The transverse-field Ising model on a 12-site fragment of the face-centred cubic lattice, at Γ = 1.5

With Pauli matrices on 12 sites, H = C − Γ Σ Xᵢ and C = Σ J ZᵢZⱼ over 19 bonds:
J = 1 on the path 1–2–…–5, the path 8–9–…–12, 1–3, 2–4, 2–5, 3–5, 4–7, 5–8, 6–9, 8–10, 8–11, 9–11, 10–12
Bound the lowest energy E₀.

Bounds are rounded outwards (lower ones down, upper ones up), and the values g(b) are rounded down before they are summed. Errors come from the printed bounds.

C is least, −11, in 2 configurations, such as {1,4,5,6,10,11} down, which frustrates 2–3, 4–5, 8–9, 10–11. So −11 − 12×1.5 = −29 ≤ E₀ ≤ −18, the energy with every X = 1. Give each site half of its bonds' energy, of size at most ½Σ|J|. Xᵢ anticommutes with that, so E₀ ≥ −2×√(1.5² + 0.5²) − 2×√(1.5² + 1²) − 8×√(1.5² + 2²) ≥ −26.768. That ignores frustration. Sharing out only 0.6C, and bounding the rest by C's minimum, E₀ ≥ −0.4×11 − 2×√(1.5² + 0.3²) − 2×√(1.5² + 0.6²) − 8×√(1.5² + 1.2²) ≥ −26.059.

No off-diagonal element is positive, so E₀ ≥ min Hψ/ψ over configurations, for any ψ > 0 (Barta). Take ψ = r^(C/2) with r = 0.779. If flipping site i raises C by 2bᵢ, then Hψ/ψ = Σ g(bᵢ) with g(b) = −b/2 − 1.5×0.779ᵇ, which is at least −2.553 at b = 4, −1.911 at 2, −1.669 at 1, −1.5 at 0, −1.426 at −1, −1.472 at −2, −2.074 at −4. The worst configuration at each value of C:
C | configurations | down spins of the worst | Hψ/ψ
−11 | 2 | {1,4,5,6,10,11} | 10g(2) + 2g(1) ≥ −22.448
−9 | 30 | {1,5,6,7,10,11} | g(4) + 6g(2) + 2g(1) + 3g(0) ≥ −21.857
−7 | 170 | {1,5,6,10,11} | g(4) + 6g(2) + g(1) + 2g(0) + g(−1) + g(−2) ≥ −21.586
−5 | 478 | {2,3,6,7,8} | g(4) + 5g(2) + 2g(1) + g(0) + 3g(−2) ≥ −21.362
−3 | 786 | {2,3,7,8} | g(4) + 5g(2) + g(1) + g(−1) + 4g(−2) ≥ −21.091
−1 | 846 | {2…7,10,11} | 6g(2) + g(1) + g(−1) + 3g(−2) + g(−4) ≥ −21.051
1 | 658 | {1,4,5,6} | 5g(2) + 2g(1) + 3g(−2) + 2g(−4) ≥ −21.457
3 | 422 | {1,4,5} | 5g(2) + g(1) + g(−1) + 2g(−2) + 3g(−4) ≥ −21.816
5 | 278 | {2,3,7} | 4g(2) + g(1) + g(0) + g(−1) + g(−2) + 4g(−4) ≥ −22.007
7 | 202 | {1,4} | g(4) + g(2) + g(1) + 2g(0) + g(−1) + 2g(−2) + 4g(−4) ≥ −21.799
9 | 126 | {2,7} | g(4) + g(1) + 2g(0) + g(−1) + 3g(−2) + 4g(−4) ≥ −21.36
11 | 58 | {4} | g(4) + g(1) + g(−1) + 5g(−2) + 4g(−4) ≥ −21.304
13 | 22 | {1,6} | g(2) + g(1) + g(−1) + 4g(−2) + 5g(−4) ≥ −21.264
15 | 10 | {6,7} | 2g(1) + 4g(−2) + 6g(−4) ≥ −21.67
17 | 6 | {6} | g(1) + g(−1) + 3g(−2) + 7g(−4) ≥ −22.029
19 | 2 | {} | 2g(−1) + 2g(−2) + 8g(−4) ≥ −22.388
So Barta's bound is E₀ ≥ −22.448.

The eigenvector certifies −20.28331 ≤ E₀ ≤ −20.28330. It has mean X ≈ 0.90, and weight ≈ 0.014 on the 2 minima of C. Optimized Barta and Rayleigh bounds, with sizes counted after symmetry, and errors from that upper end relative to the 2.2833 that it gains below −18:
  log ψ ∝ C (1 parameter): −22.433 (94%) and −20.203 (3.5%)
  a weight per bond (7 parameters): −21.123 (37%) and −20.239 (1.9%)
  + ZᵢZⱼ at distance 2 (13 parameters, 0.2 s): −20.639 (16%) and −20.2790 (0.19%)
  + all ZᵢZⱼ (26 parameters, 0.2 s): −20.496 (9.3%) and −20.2816 (0.074%)
  + any function of each bᵢ (32 parameters, 0.4 s): −20.348 (2.8%) and −20.28311 (<0.01%)
Minimizing ⟨H⟩ subject only to ⟨O†O⟩ ≥ 0 needs no enumeration. It gives −20.437 (6.7%; 83 moments) with O spanned by 1 and single Paulis, −20.437 (6.7%; 171 moments) with bond ZZ too and −20.2859 (0.11%; 950 moments, 2 s) with all bond strings.

The two simple lower bounds at other fields, each retuned, with wC shared out among the sites and the rest bounded by C's minimum:
Γ | w | anticommutation ≥ | r | Barta ≥ | E₀ ≤
0.25 | 0.1 | −13.51 | 0.517 | −11.93 | −11.22
1 | 0.4 | −21.04 | 0.719 | −17.61 | −15.20
3 | 1 | −41.26 | 0.8657 | −38.68 | −37.28
10 | 1 | −121.71 | 0.9532 | −120.93 | −120.44